Replacing the long-range repulsion in an acyclic C₁₀H₁₂ non-Kekulé diradical by a short-range lower bound

The molecule is C₁₀H₁₂, with the SMILES [CH2]C=CC(=CC=C)C([CH2])=C. Its 10 carbons, numbered in that order, have one π orbital each, and the nine bonds are 1–2–…–7, 8–9, 4–8 and 8–10. The Hamiltonian is H = −t Σ hᵢⱼ + U Σ nᵢ↑nᵢ↓ + Σ Vᵢⱼ(nᵢ − 1)(nⱼ − 1), where hᵢⱼ = Σσ (c†ᵢσ cⱼσ + h.c.) hops along a bond. Here t = 2.4 eV and U = 8 eV. The geometry is idealized as flat, with bonds of 1.4 Å and 120° angles; 1–2–3–4, 2–3–4–5, 8–4–5–6, 3–4–8–9 and 4–5–6–7 are trans. The last sum has each pair of atoms once. At r Å apart, Vᵢⱼ is the screened form U/(2√(1 + 0.6117r²)) rounded to 0.01 eV, which at the shortest distances gives 2.70 eV at 1.40 Å, 1.87 eV at 2.42 Å and 1.66 eV at 2.80 Å.

E₀ is the lowest energy of this finite Pariser–Parr–Pople model with 10 π electrons. How much of the repulsion can a short-range model keep, while staying below it as an operator?

Bounds are rounded outwards (lower ones down, upper ones up), and the uniform repulsion W is rounded down. Errors come from the printed numbers.

Up to one-body terms the repulsion is ½Σᵢⱼ Vᵢⱼnᵢnⱼ, with Vᵢᵢ = U. Some of its rows are:
atom 1: 8.00, 2.70, 1.87, 1.31, 1.02, 0.98, 0.78, 1.16, 0.89, 1.31
atom 2: 2.70, 8.00, 2.70, 1.87, 1.31, 1.16, 0.89, 1.66, 1.16, 1.87
atom 3: 1.87, 2.70, 8.00, 2.70, 1.87, 1.66, 1.16, 1.87, 1.31, 1.66
atom 4: 1.31, 1.87, 2.70, 8.00, 2.70, 1.87, 1.31, 2.70, 1.87, 1.87
atom 5: 1.02, 1.31, 1.87, 2.70, 8.00, 2.70, 1.87, 1.87, 1.66, 1.31
atom 6: 0.98, 1.16, 1.66, 1.87, 2.70, 8.00, 2.70, 1.31, 1.16, 1.02
atom 7: 0.78, 0.89, 1.16, 1.31, 1.87, 2.70, 8.00, 1.02, 0.98, 0.82
atom 8: 1.16, 1.66, 1.87, 2.70, 1.87, 1.31, 1.02, 8.00, 2.70, 2.70

Put xᵢ = nᵢ − 1, so that Σxᵢ = 0; all eigenvalues below are on such neutral vectors. If V − W is positive semidefinite on them, dropping ½x·(V − W)x can only lower the energy. This is Onsager's argument, and it leaves the repulsion W and a one-body potential. The simpler model's ground state, tried in the full H, also gives an upper bound. A uniform on-site W can be as large as V's least eigenvalue, 4.639 eV, whose charge pattern is (0.05, −0.16, 0.35, −0.62, 0.35, −0.20, 0.06, 0.49, −0.19, −0.14). With W = 4.63 eV, the dropped term's mean in H's numerical ground state is spread over V's eigenvectors as follows.

eigenvalue v | ⟨x²⟩ along it | ½(v − 4.63)⟨x²⟩
4.639 | 0.5427 | 0.002
4.909 | 0.4745 | 0.066
4.986 | 0.4886 | 0.087
5.275 | 0.4284 | 0.138
5.698 | 0.2930 | 0.156
6.097 | 0.2288 | 0.168
6.982 | 0.1825 | 0.215
8.779 | 0.0636 | 0.132
9.659 | 0.0591 | 0.149

A small semidefinite program then chooses, for each of three ranges, a W that is positive semidefinite on neutral vectors and makes that mean nearly least, and V − W ⪰ 0 is checked exactly after rounding. The table has each entry where some W isn't 0.

atom or pair | V | W on-site | W up to one bond | W up to two bonds
1 | 8.00 | 5.95 | 6.14 | 6.81
2 | 8.00 | 4.34 | 5.19 | 6.05
3 | 8.00 | 5.09 | 5.40 | 5.96
4 | 8.00 | 4.27 | 5.54 | 5.91
5 | 8.00 | 5.05 | 5.45 | 5.89
6 | 8.00 | 4.17 | 5.17 | 6.34
7 | 8.00 | 5.97 | 6.31 | 7.17
8 | 8.00 | 4.07 | 5.36 | 6.15
9 | 8.00 | 5.62 | 5.62 | 6.40
10 | 8.00 | 5.91 | 5.75 | 6.11
1–2 | 2.70 | 0 | 0.50 | 1.29
2–3 | 2.70 | 0 | 0.24 | 0.92
3–4 | 2.70 | 0 | 0.47 | 0.71
4–5 | 2.70 | 0 | 0.51 | 0.69
4–8 | 2.70 | 0 | 0.41 | 0.84
5–6 | 2.70 | 0 | 0.22 | 0.96
6–7 | 2.70 | 0 | 0.57 | 1.57
8–9 | 2.70 | 0 | 0.34 | 1.14
8–10 | 2.70 | 0 | 0.55 | 0.99
1–3 | 1.87 | 0 | 0 | 0.55
2–4 | 1.87 | 0 | 0 | 0.18
3–5 | 1.87 | 0 | 0 | 0.08
3–8 | 1.87 | 0 | 0 | 0.14
4–6 | 1.87 | 0 | 0 | 0.13
4–9 | 1.87 | 0 | 0 | 0.25
4–10 | 1.87 | 0 | 0 | 0.22
5–7 | 1.87 | 0 | 0 | 0.59
5–8 | 1.87 | 0 | 0 | 0.14
9–10 | 1.87 | 0 | 0 | 0.60

Each interacting model's energy is certified by Barta's inequality in Lieb's cone of spin-reflection-positive states, in about 0.1 s. The best determinant found, which breaks spin symmetry with |n↑ − n↓| up to 0.75, gives −15.419 eV, which is 1.536 eV above the last row's upper bound. Errors are measured from that bound, as shares of this correlation energy.

W | largest eigenvalue of V − W | dropped term's mean in H's state | Σ⟨nᵢ↑nᵢ↓⟩ in the simpler model | E₀ ≥ | E₀ ≤ | lower bound's error
none (Hartree) | 9.66 | 7.505 | degenerate | −27.007 | – | 654%
uniform on-site | 5.03 | 1.113 | 1.52 | −18.160 | −16.853 | 78%
on-site | 4.68 | 0.743 | 1.46 | −17.753 | −16.895 | 52%
up to one bond | 3.48 | 0.381 | 1.43 | −17.354 | −16.937 | 26%
up to two bonds | 1.61 | 0.224 | 1.41 | −17.185 | −16.950 | 15%
all of V | 0.00 | 0.000 | 1.38 | −16.956 | −16.955 | –

Cutting V off in the fluctuations x, while keeping the one-body potential, isn't safe. Taking U alone or U and the bonds' Vᵢⱼ as W leaves least eigenvalues of −3.36 and −3.66 eV in V − W, and gives energies of about −13.857 and −16.776 eV, both above E₀.